Sum-rule bounds on the polarizability of ScO₂⁻

ScO₂⁻ lies in the yz plane, with z pointing from Sc along the bisector of its two equal bonds. It has Sc–O = 1.79 Å and ∠OScO = 127°. Ĥ is the Coulomb Hamiltonian of 8 electrons (30 more are frozen) in 8 orbitals: 1a₂² 9a₁² 3b₁² 6b₂² of Hartree–Fock (RHF) in def2-TZVPD, and the 4 virtual combinations spanning their coupled response to an electric field along z. Its rounded integrals define a finite-basis problem, not the continuum one. Energies are in Eh, with totals counted from E(RHF) = −909.558 Eh. The Fock levels are 1a₂ −0.174 (80% on O), 9a₁ −0.159 (93% on O), 3b₁ −0.154 (95% on O), 6b₂ −0.143 (98% on O), v₁ 0.257, v₂ 0.293, v₃ 0.334 and v₄ 0.431. Percentages are uncertified weights of orbitals on sets of like atoms and, below, of vectors in excitations i → a of the RHF determinant (only the largest are listed).

ψ is the lowest of 468 ¹A₁ states (in C₂v). An excited state n, at ω above it, has strength s = |⟨n|Z|ψ⟩|², where Z sums the electrons' coordinates. Bound α_zz = 2Σs/ω in atomic units, from the sums m_k = Σsωᵏ, which are expectation values in ψ, and a sharp floor under ω. Bounds are rounded outwards. Widths are taken from the printed bounds; other table entries, intermediate steps and diagnostics use unrounded values.

Z takes ψ into 467 excited ¹A₁ states, as 35% 6b₂ → v₂, 25% 1a₂ → v₄ and 21% 9a₁ → v₁. The lowest (85% 9a₁ → v₁) has ω ≥ Δ = 0.226. Both ψ and Δ come from an untimed diagonalization, and are then verified. The sums are m₀ = 4.74281, m₁ = 1.43538, m₂ = 0.464384 and m₃ = 0.165596. Putting every ω at Δ gives Unsöld's α_zz ≤ 2m₀/Δ = 9.4856/0.226 ≈ 42.0. The mean is a₁ = m₁/m₀ = 0.30264, so by convexity α_zz ≥ 9.4856/0.30264 ≈ 31.3. With the variance b₁² = m₂/m₀ − a₁² ≈ 0.006321, the worst case is a 2×2 matrix with elements a₁, b₁ and a* that has one level at Δ. That needs a* = 0.226 + 0.006321/(0.30264 − 0.226) ≈ 0.3085, so α_zz ≤ 9.4856/(0.30264 − 0.006321/0.3085) ≈ 33.7. From m₃ the true element is a₂ ≈ 0.5331, and 9.4856/(0.30264 − 0.006321/0.5331) ≈ 32.62 is a lower bound again. In general the sums through m_2k fix k Lanczos steps, and α_zz = 2m₀/(a₁ − b₁²/(a₂ − b₂²/…)). As the derivatives of 1/ω alternate in sign, this is too low when cut off after a_k (Gauss), and too high when closed by the a* that puts a pole at Δ (Radau):
k | a_k | b_k | a* | α_zz ≥ | ≤ | width/middle
1 | 0.3026 | 0.07950 | 0.3085 | 31.3 | 33.7 | 7.4%
2 | 0.5331 | 0.3050 | 0.6401 | 32.62 | 33.13 | 1.6%
3 | 0.8980 | 0.3573 | 0.7212 | 32.94 | 33.06 | 0.36%
4 | 1.289 | 0.5955 | 0.8508 | 32.996 | 33.028 | 0.097%
5 | 1.608 | 0.7873 | 1.044 | 33.009 | 33.021 | 0.036%
6 | 1.520 | 0.8134 | 1.617 | 33.0155 | 33.0195 | 0.012%

The 6 steps take 0.8 ms. At k = 2, Gauss puts the rounded strengths 4.323 at 0.278 and 0.420 at 0.558, and Radau 1.949 at 0.226, 2.759 at 0.349 and 0.035 at 0.901. The uncertified spectrum's main lines are 1.40 at 0.226 (85% 9a₁ → v₁), 0.401 at 0.259 (84% 6b₂ → v₂) and 2.00 at 0.306 (90% 3b₁ → v₃). Radau's pole at Δ gives 52% of its bound, and the real level 37% of α_zz. The upper side has 21% of the unrounded slack. The oscillator strengths sum to 2m₁ = 2.87, against 8 active electrons.

For comparison, coupled Hartree–Fock with all electrons and all of def2-TZVPD gives α_zz = 44.1 (uncertified). At a frequency ν < 0.226, 2/ω becomes 1/(ω − ν) + 1/(ω + ν). At k = 6, the ν² coefficient of α_zz lies in [451.8, 453.2], and α_zz(ν) in:
ν | k = 1 | k = 2 | k = 6
0.068 | [33.0, 36.2] | [34.62, 35.47] | [35.266, 35.279]
0.14 | [39.8, 49.0] | [43.3, 46.9] | [45.85, 46.02]
0.2 | [55.6, 116.6] | [66.2, 103.2] | [86.7, 93.8]